Temple's inequality by Wick ordering in two dimensions

(a) A particle in two dimensions has H = −∇² + V with V = x⁴/2 − x³y/5 + y⁴/4 + 4x² (ħ²/2m = 1). E₀ is its lowest energy. Enclose E₀ from the mean and variance of H in a Gaussian.
(b) As in (a), with V = x⁴/2 − x³y/5 + y⁴/4 + 4x² + y².
(c) As in (a), with V = x⁴/2 − x³y/5 + y⁴/4 + 4x² + 4y².

Bounds are rounded outwards (lower ones down, upper ones up), and energy variances are rounded up. Gaps and percentages come from the rounded numbers as printed.

(a) The ground state is unchanged by every reversal of coordinates that keeps V; let E₁ be the next such level. With V₀ = 4x² + y²,
  V − V₀ = (1/2)(x² − xy/5 − y²/4)² + (7/32)(−4xy/35 + y² − 16/7)² + (159/700)(xy − 40/159)² − 184/159
V₀'s first such excited state is the one that grows as y² times its Gaussian, at 2 + 1 + 2 + 2 = 7, so E₁ ≥ 7 − 184/159 > 29/5 = ρ. If E₁ ≥ ρ, then (H − E₀)(H − ρ) ≥ 0, so a state of mean energy η < ρ and variance σ² gives Temple's bounds η − σ²/(ρ − η) ≤ E₀ ≤ η.

If a Gaussian φ² gives x the variance α, the Wick powers :x²: = x² − α, :x³: = x³ − 3αx and :x⁴: = x⁴ − 6αx² + 3α² are orthogonal, with ⟨(:xⁿ:)²⟩ = n!αⁿ. Mixed powers are their products. In them, the constant term of Hφ/φ is η and the rest gives σ².

Take φ = e^(−x² − y²/2), with variances (1/4, 1/2). Then
  Hφ/φ = x⁴/2 − x³y/5 + y⁴/4 − y² + 3
    = (1/2):x⁴: − (1/5):x³y: + (1/4):y⁴: + (3/4):x²: − (3/20):xy: − (1/4):y²: + 89/32
  σ² = (1/2)²(3/32) + (1/5)²(3/64) + (1/4)²(3/2) + (3/4)²(1/8) + (3/20)²(1/8) + (1/4)²(1/2) ≤ 0.224
with 42% of that from :y⁴:. So η = 89/32 and E₀ ≥ 89/32 − 0.224/(29/5 − 89/32) > 2.707.

Take φ = e^(−9x²/8 − y²/2), with variances (2/9, 1/2). Then
  Hφ/φ = x⁴/2 − x³y/5 + y⁴/4 − 17x²/16 − y² + 13/4
    = (1/2):x⁴: − (1/5):x³y: + (1/4):y⁴: − (19/48):x²: − (2/15):xy: − (1/4):y²: + 1199/432
  σ² = (1/2)²(128/2187) + (1/5)²(8/243) + (1/4)²(3/2) + (19/48)²(8/81) + (2/15)²(1/9) + (1/4)²(1/2) ≤ 0.159
with 59% of that from :y⁴:. So η = 1199/432 and E₀ ≥ 1199/432 − 0.159/(29/5 − 1199/432) > 2.722.

So 2.722 ≤ E₀ ≤ 2.776, a gap of 2.0% of the zero-point energy. Numerically (uncertified) E₀ ≈ 2.7529. On the same scale the lower bounds 2.707 and 2.722 miss it by 1.7% and 1.1%, and the upper bounds 2.782 and 2.776 by 1.1% and 0.84%.

(b) With V₀ = 4x² + 9y²/4,
  V − V₀ = (1/2)(x² − xy/5 − y²/4)² + (7/32)(−4xy/35 + y² − 20/7)² + (159/700)(xy − 50/159)² − 575/318
V₀'s first such excited state is the one that grows as y² times its Gaussian, at 2 + 3/2 + 3 + 3 = 19/2, so E₁ ≥ 19/2 − 575/318 > 38/5 = ρ.

Take φ = e^(−x² − 3y²/4), with variances (1/4, 1/3). Then
  Hφ/φ = x⁴/2 − x³y/5 + y⁴/4 − 5y²/4 + 7/2
    = (1/2):x⁴: − (1/5):x³y: + (1/4):y⁴: + (3/4):x²: − (3/20):xy: − (3/4):y²: + 313/96
  σ² = (1/2)²(3/32) + (1/5)²(1/32) + (1/4)²(8/27) + (3/4)²(1/8) + (3/20)²(1/12) + (3/4)²(2/9) ≤ 0.241
with 52% of that from :y²:. So η = 313/96 and E₀ ≥ 313/96 − 0.241/(38/5 − 313/96) > 3.2048.

Take φ = e^(−13x²/12 − 2y²/3), with variances (3/13, 3/8). Then
  Hφ/φ = x⁴/2 − x³y/5 + y⁴/4 − 25x²/36 − 7y²/9 + 7/2
    = (1/2):x⁴: − (1/5):x³y: + (1/4):y⁴: − (1/468):x²: − (9/65):xy: − (31/144):y²: + 139891/43264
  σ² = (1/2)²(1944/28561) + (1/5)²(243/8788) + (1/4)²(243/512) + (1/468)²(18/169) + (9/65)²(9/104) + (31/144)²(9/32) ≤ 0.0625
with 47% of that from :y⁴:. So η = 139891/43264 and E₀ ≥ 139891/43264 − 0.0625/(38/5 − 139891/43264) > 3.2191.

So 3.2191 ≤ E₀ ≤ 3.2335, a gap of 0.45% of the zero-point energy. Numerically (uncertified) E₀ ≈ 3.22698. On the same scale the lower bounds 3.2048 and 3.2191 miss it by 0.69% and 0.24%, and the upper bounds 3.2605 and 3.2335 by 1.0% and 0.20%.

(c) With V₀ = 4x² + 4y²,
  V − V₀ = (1/2)(x² − xy/5 − y²/2)² + (1/8)(y² − 2xy/5)² + 23x²y²/50
V₀'s first such excited state is the one that grows as x² times its Gaussian, at 2 + 2 + 4 + 4 = 12, so E₁ ≥ 12 = ρ.

Take φ = e^(−x² − y²), with variances (1/4, 1/4). Then
  Hφ/φ = x⁴/2 − x³y/5 + y⁴/4 + 4
    = (1/2):x⁴: − (1/5):x³y: + (1/4):y⁴: + (3/4):x²: − (3/20):xy: + (3/8):y²: + 265/64
  σ² = (1/2)²(3/32) + (1/5)²(3/128) + (1/4)²(3/32) + (3/4)²(1/8) + (3/20)²(1/16) + (3/8)²(1/8) ≤ 0.12
with 59% of that from :x²:. So η = 265/64 and E₀ ≥ 265/64 − 0.12/(12 − 265/64) > 4.1253.

So 4.1253 ≤ E₀ ≤ 4.1407, a gap of 0.37% of the zero-point energy. Numerically (uncertified) E₀ ≈ 4.12982. On the same scale the lower bound misses it by 0.11%, and the upper by 0.26%.